The second gap of the optical superlattice −8 cos 2x + 10 cos 6x − 15 cos 10x

An atom on the infinite line has H = −d²/dx² + V with V = −8 cos 2x + 10 cos 6x − 15 cos 10x, of period π, in recoil units. Bound the gap between bands 2 and 3.

Bounds are rounded outwards (lower ones down, upper ones up). Percentages, and bounds on the gap for this V, come from the printed numbers.

V is even, so by Floquet theory gap n lies between the levels aₙ and bₙ that grow out of cos nx and sin nx. Here they are a₂ and b₂, of period π. Subdividing the period proves V ≥ v = −26.3, against −33 from the amplitudes alone.

a₂ is the second level among 1, cos 2x, cos 4x, …, where
V × 1 = −8 cos 2x + 10 cos 6x − 15 cos 10x
V cos 2x = −4 + cos 4x − 2.5 cos 8x − 7.5 cos 12x
V cos 4x = cos 2x − 11.5 cos 6x + 5 cos 10x − 7.5 cos 14x
V cos 6x = 5 − 11.5 cos 4x − 4 cos 8x + 5 cos 12x − 7.5 cos 16x
V cos 8x = −2.5 cos 2x − 4 cos 6x − 4 cos 10x + 5 cos 14x − 7.5 cos 18x
Twice the mean of f(H − E)g, for f and g up to cos 8x, is the matrix

  [−2E, −8, 0, 10, 0]
  [−8, 4 − E, 1, 0, −2.5]
  [0, 1, 16 − E, −11.5, 0]
  [10, 0, −11.5, 36 − E, −4]
  [0, −2.5, 0, −4, 64 − E]

At E = 7.3 its pivots in Gaussian elimination (exact in sign) are −14.6, 1.08, 7.78, 2.50 and −36.5. As two are negative, min–max gives a₂ < 7.3. On the omitted waves H − E ≥ q² + v − E, where q ≥ 10 is the wave number. So the Schur complement is at least the matrix minus Σ uuᵀ/(q² + v − E), with u each wave's column of couplings. For the lower bound take E = 6.5:

omitted | u | denominator
cos 10x | (−15, 0, 5, 0, −4) | 100 − 26.3 − 6.5 = 67.2
cos 12x | (0, −7.5, 0, 5, 0) | 144 − 26.3 − 6.5 = 111.2
cos 14x | (0, 0, −7.5, 0, 5) | 196 − 26.3 − 6.5 = 163.2
cos 16x | (0, 0, 0, −7.5, 0) | 256 − 26.3 − 6.5 = 223.2
cos 18x | (0, 0, 0, 0, −7.5) | 324 − 26.3 − 6.5 = 291.2

The entries that change are
(1, 1): −13 − 225/67.2 ≈ −16.348214
(1, 3): 0 + 75/67.2 ≈ 1.116071
(1, 5): 0 − 60/67.2 ≈ −0.892857
(2, 2): −2.5 − 56.25/111.2 ≈ −3.005845
(2, 4): 0 + 37.5/111.2 ≈ 0.337230
(3, 3): 9.5 − 25/67.2 − 56.25/163.2 ≈ 8.783307
(3, 5): 0 + 20/67.2 + 37.5/163.2 ≈ 0.527398
(4, 4): 29.5 − 25/111.2 − 56.25/223.2 ≈ 29.023164
(5, 5): 57.5 − 16/67.2 − 25/163.2 − 56.25/291.2 ≈ 56.915552

The pivots become −16.3, 0.909, 8.63, 3.85 and 5.32. As only one is negative, a₂ ≥ 6.5.

b₂ is the lowest level among sin 2x, sin 4x, sin 6x, …, where
V sin 2x = −9 sin 4x + 12.5 sin 8x − 7.5 sin 12x
V sin 4x = −9 sin 2x + 3.5 sin 6x + 5 sin 10x − 7.5 sin 14x
V sin 6x = 3.5 sin 4x − 4 sin 8x + 5 sin 12x − 7.5 sin 16x
V sin 8x = 12.5 sin 2x − 4 sin 6x − 4 sin 10x + 5 sin 14x − 7.5 sin 18x
V sin 10x = 5 sin 4x − 4 sin 8x − 4 sin 12x + 5 sin 16x − 7.5 sin 20x
Up to sin 10x the matrix is

  [4 − E, −9, 0, 12.5, 0]
  [−9, 16 − E, 3.5, 0, 5]
  [0, 3.5, 36 − E, −4, 0]
  [12.5, 0, −4, 64 − E, −4]
  [0, 5, 0, −4, 100 − E]

At E = −2.8 its pivots are 6.80, 6.89, 37.0, −0.0709 and 4106. As one is negative, b₂ < −2.8. For the lower bound take E = −3.4:

omitted | u | denominator
sin 12x | (−7.5, 0, 5, 0, −4) | 144 − 26.3 + 3.4 = 121.1
sin 14x | (0, −7.5, 0, 5, 0) | 196 − 26.3 + 3.4 = 173.1
sin 16x | (0, 0, −7.5, 0, 5) | 256 − 26.3 + 3.4 = 233.1
sin 18x | (0, 0, 0, −7.5, 0) | 324 − 26.3 + 3.4 = 301.1
sin 20x | (0, 0, 0, 0, −7.5) | 400 − 26.3 + 3.4 = 377.1

The entries that change are
(1, 1): 7.4 − 56.25/121.1 ≈ 6.9355
(1, 3): 0 + 37.5/121.1 ≈ 0.3097
(1, 5): 0 − 30/121.1 ≈ −0.2477
(2, 2): 19.4 − 56.25/173.1 ≈ 19.0750
(2, 4): 0 + 37.5/173.1 ≈ 0.2166
(3, 3): 39.4 − 25/121.1 − 56.25/233.1 ≈ 38.9522
(3, 5): 0 + 20/121.1 + 37.5/233.1 ≈ 0.3260
(4, 4): 67.4 − 25/173.1 − 56.25/301.1 ≈ 67.0688
(5, 5): 103.4 − 16/121.1 − 25/233.1 − 56.25/377.1 ≈ 103.0115

The pivots become 6.94, 7.40, 36.9, 3.26 and 33.5. As none is negative, b₂ ≥ −3.4.

So 9.3 ≤ a₂ − b₂ ≤ 10.7. With other numbers of waves in each sector:

waves | b₂ | a₂ | uncertainty/gap | time
2 | [−4.5, −0.8] | [−11, 9] | 237% | 2 ms
3 | [−4.5, −0.8] | [2.5, 8.0] | 92% | 3 ms
4 | [−3.41, −2.80] | [6.3, 7.4] | 17% | 2 ms
5 | [−3.37, −2.88] | [6.51, 7.25] | 12% | 2 ms
6 | [−3.32, −3.19] | [6.64, 6.93] | 4.2% | 3 ms
7 | [−3.2967, −3.2882] | [6.697, 6.716] | 0.28% | 2 ms
8 | [−3.2967, −3.2884] | [6.697, 6.710] | 0.21% | 1 ms
9 | [−3.29609, −3.29547] | [6.69891, 6.69974] | 0.015% | 6 ms
10 | [−3.29607, −3.29572] | [6.69893, 6.69965] | 0.011% | 5 ms
11 | [−3.296052, −3.295985] | [6.69897, 6.69913] | 0.0023% | 7 ms
12 | [−3.2960491, −3.2960469] | [6.6989825, 6.6989908] | 0.00011% | 3 ms

The gap therefore lies in [9.9950294, 9.9950399]. Against a₂ ≈ 6.699, the upper bound from five waves, 7.245, is 0.546 too high and the lower one, 6.510, is 0.189 too low. Using the smallest denominator throughout would leave it 0.399 too low. Aronszajn's projection of V − v on the same waves leaves it 0.152 too low.

Perturbatively, a₂ − b₂ is about twice the amplitude for scattering from wave number −2 to 2. Keeping only forward steps:
−2 → 0 → 2: (−4)×(−4)/4 ≈ 4.00
Twice that is about 8.00, which is 0.800 times the true value.

Changing one amplitude:

amplitude of cos 10x | a₂ − b₂
15 | [7.32, 7.33]
0 | [8.46, 8.47]
−7.5 | [9.23, 9.24]
−15 | [9.99, 10.00]
−30 | [10.7, 10.8]
−45 | [10.4, 10.5]